Dicke model of 10 + 1 qubits with a diamagnetic term and a direct dipole coupling

Qubits with Pauli matrices X, Y, Z form groups of N = 10 and 1, and Σₛ sums over group s. They couple to an untruncated mode through q = a + a† and yₛ = ΣₛXᵢ/√Nₛ. In units of a's quantum,
H = a†a + 0.5Σ₁Zᵢ + 0.75Σ₂Zᵢ + 0.1q² + 0.6qy₁ + 0.2qy₂ + 0.1y₁y₂.
Enclose the ground energy E over all spin sectors, and ⟨q²⟩.

Bounds are rounded outwards (lower ones down, upper ones up), and product states' energies are rounded up. Gaps come from the printed numbers.

With |A|² = A†A, a†a = |a − a†|²/4 + q²/4 − 1/2, so the commuting coordinates x = (q, y₁, y₂) have the potential xᵀKx/4, with K = [1.4, 1.2, 0.4; 1.2, 0, 0.2; 0.4, 0.2, 0]. The qubits' splittings are Δ = 1, 1.5. If each group were an oscillator (Holstein–Primakoff), the squared frequencies would be the eigenvalues of diag(1, 1, 1.5)(K + diag(0, 1, 1.5)), so z³ − 4.65z² + 5.06z + 0.126 = 0 and z ≈ −0.0244, 1.80, 2.87. A negative root means that ⟨X⟩ = 0 is unstable at large N, so there is no estimate. A product state with ⟨X⟩ = 0.285, 0.092, and each mode in its best Gaussian state, gives E ≤ −5.662. Ritz's method on 682 permutation-symmetric states about ⟨X⟩ = 0 gives E ≤ −5.897, a gain of C ≈ 0.235.

From below, subtract |A|²/4 for one operator A on each mode and each qubit, as if the ground state were a Gaussian in x.
For a: A = (a − a†) + 0.99q + 0.7y₁ + 0.15y₂. Its commutator leaves (0.99 − 1)/2 = −0.005.
For a qubit of group 1: A = −icY + 1.07(X − y₁/√10) + (0.62q + 0.8y₁ + 0.04y₂)/√10. Its own X has the weight 1.07 + (0.8 − 1.07)/10 = 1.043, so c = 1/1.043 ≈ 0.95877 makes the commutator supply 0.5Z. In the sum over the group, Σ(X − y/√N)² = N − y² and its cross terms cancel, so the group costs 10(c² + 1.07²)/4 ≤ 5.161.
For the single qubit: A = −icY + 0.18q + 0.05y₁ + 1.23y₂, with c = 1.5/1.23. Adding 1.25²(y₂² − 1)/4 = 0 makes its cost (c² + 1.25²)/4 ≤ 0.763.
Let W's rows be the linear forms in x that end each A. What is left of K is
K + diag(0, 1.07², 1.25²) − WᵀW = [0.0031, 0.002, 0.0053; 0.002, 0.0124, 0.0015; 0.0053, 0.0015, 0.0255].
That is positive semidefinite, with the nonzero pivots 0.0031, 0.011, 0.016, so E ≥ −0.005 − 5.161 − 0.763 = −5.929.

With more digits, and with parts of W left out:
restriction | lower bound | gap/C | time
no x in the mode's A (adiabatic) | −6.259 | 1.5 | 20 ms
W diagonal | −6.682 | 3.3 | 20 ms
no q in the qubits' A | −6.062 | 0.70 | 10 ms
no y in the mode's A | −6.126 | 0.97 | 10 ms
no restriction | −5.915 | 0.077 | 20 ms

Re-optimized squares give H + 0.05q² ≥ −5.821 and H − 0.05q² ≥ −6.073. Subtracting E ≤ −5.897 and dividing shows 1.52 ≤ ⟨q²⟩ ≤ 3.52 in the ground state, where a's vacuum has 1.

With one thing changed, and C taken afresh in each row:
change | product state's ⟨X⟩ | its energy | oscillator estimate | E | gap/C
mode–qubit couplings × 0.25 | 0, 0 | −5.658392 | −5.671629 | [−5.671587, −5.671572] | 0.0011
× 0.5 | 0, 0 | −5.65839 | −5.70188 | [−5.70156, −5.70145] | 0.0026
× 0.75 | 0, 0 | −5.65839 | −5.76583 | [−5.76331, −5.76236] | 0.0091
× 1.5 | 0.914, 0.777 | −7.922 | unstable | [−8.115, −7.967] | 3.3
× 2 | 0.975, 0.937 | −12.851 | unstable | [−12.973, −12.866] | 7.1
each N × 4 | 0.285, 0.092 | −22.926 | unstable | [−23.216, −23.193] | 0.086
each N × 20 | 0.285, 0.092 | −114.998 | unstable | [−115.311, −115.258] | 0.20